Jaynes–Cummings–Hubbard model on the triangular tube at filling 1

Each site of the infinite triangular tube (three legs, joined by a triangle of rungs at every step) holds any number of photons a, and one two-level atom with lowering operator σ, so that n = a†a + σ†σ counts excitations. A site has 2 leg bonds and 2 rung bonds.
H = −Σ_leg K_ij − 3 Σ_rung K_ij + Σ u_i, with K_ij = a_i†a_j + h.c. and u = −20σ†σ − 20(a†σ + σ†a).
Bound e, the lowest energy per site at mean density ⟨n⟩ = 1.

Bounds and percentage ranges are rounded outwards (lower ends down, upper ends up), and the tail's coefficients down. Gaps and other percentages come from the printed numbers.

Anderson's bound writes H as a sum of overlapping cluster Hamiltonians h, each at least its lowest level. A chemical potential handles the density: replacing u by v = u + 17.5n shifts e by 17.5. Each h conserves N = Σ n, so small N can be diagonalized (levels at or near the minimum are rounded down, to certified floors). For the tail of large N, h is bounded by a sum of one-site floors, since ±K_ij ≤ n_i + n_j, and a tangent to the lower polariton, −10 − √(100 + 400n), gives u ≥ −6889/252 − (400/63)n.
A leg bond has h = −K₁₂ + (1/8)(v₁ + v₂). On |σ, σ⟩, |a, σ⟩, |a, a⟩, |aσ, 0⟩, |a², 0⟩ (symmetrized) it is [−5/8, −(5/2)√2, 0, 0, 0; −(5/2)√2, 15/8, −(5/2)√2, −1, 0; 0, −(5/2)√2, 35/8, 0, −2; 0, −1, 0, 15/8, −(5/2)√2; 0, 0, −2, −(5/2)√2, 35/8]. For N = 0…7 the lowest levels are 0, −2.173, −3.9421, −3.931, −3.717, −3.38, −2.958, −2.472. For whole n the floor is 0.39384n − 3.4172 ≥ 0.39n − 3.4172 on each end, so h ≥ 0.39N − 6.8344, which is at least −3.7144 from N = 8 on.
A rung bond has 3 times the h of a leg bond.
So e ≥ −17.5 − 3.9421 − 11.8263 ≥ −33.269.

Trial states bound e from above. The best Gutzwiller product of one-site states that was found has n = 1. On-site energy −32.3607 and hopping 0 give e ≤ −32.360. Products of clusters of 2 sites, holding 1/6 of the leg bonds and 1/3 of the rung bonds, give −32.450. A pair gas starts from n = 1 everywhere, each site in its lowest state, with energy −32.361. Exciting a bond to the normalized first-order correction to its two sites costs Δ = 24.78, with matrix element τ = 0.8378 and 2.513 on leg and rung bonds. Let ψ be the square root of a distribution that excites disjoint bonds with weight y² each, y = 0.032 and 0.098. As ψ ≥ 0 and no off-diagonal element of H is positive, other hops can be dropped, and a bond that is excited with probability w adds at most w(Δ − 2τ/y). The monomer–dimer recursion gives w ≥ 0.0009832 and 0.009298. With 1 and 1 bonds per site that adds at most −0.273, so e ≤ −32.634. Matrix-product states of bond dimension 2, 4, 8 and 12 give −32.542, −32.705, −32.711 and −32.714.

In the table, a cluster's bonds first have equal weights within a class, each with its share of its ends. Then each u, n and bond gets its own weight. The chemical potential is optimized for every entry. Sectors up to the listed N (lower for a row's smaller clusters) are certified one by one, on symmetric states, which hold the lowest level by Perron–Frobenius. A star is all the bonds at one site. A star's rim is the bonds among its tips. An asterisk means that the tail's floor is reached, so a higher N could do better. Gaps from the reweighted bounds to −32.714 are relative to T = 0.821, the size of the hopping energy in the matrix-product state.
clusters | sites | N ≤ | states in the largest sector | e ≥ (equal) | e ≥ (reweighted) | gap | seconds
bonds | 2, 2 | 18 | 37 | −33.269 | −33.269 | 68% | 0.2
pairs of adjacent bonds of one class | 3, 3 | 13 | 352 | −33.017 | −32.970 | 31% | 1
triangles + leg bonds | 3, 2 | 13 | 126 | −33.036 | −33.035 | 39% | 0.5
4-rings | 4 | 16 | 2776 | −32.966 | −32.966 | 31% | 0.7
stars | 5 | 25 | 141882 | −32.876* | −32.793* | 9.6% | 150
stars with their rims | 5 | 25 | 141882 | −32.842* | −32.789* | 9.1% | 110

For the stars with their rims, leaving the weights of n, of u or of the bonds unoptimized gives −32.804, −32.818 or −32.807. With all weights free, also making equivalent sites agree on every P(n) up to n = 4 gives −32.766. Thus −32.766 ≤ e ≤ −32.714, and the Gutzwiller bound is too high by 43% to 50% of T.

With the hopping scaled by s, using reweighted 4-rings:
s | e ≥ | Gutzwiller e ≤
1/4 | −32.397 | −32.360
1/2 | −32.505 | −32.360
3/4 | −32.692 | −32.360
5/4 | −33.343 | −32.413
3/2 | −33.838 | −32.807
2 | −35.236 | −34.313
As e is concave in s, the true hopping energy at s = 1 is at least (−33.838 + 32.714)/0.5 = −2.248 and at most (−32.714 + 32.397)/0.75 < −0.422.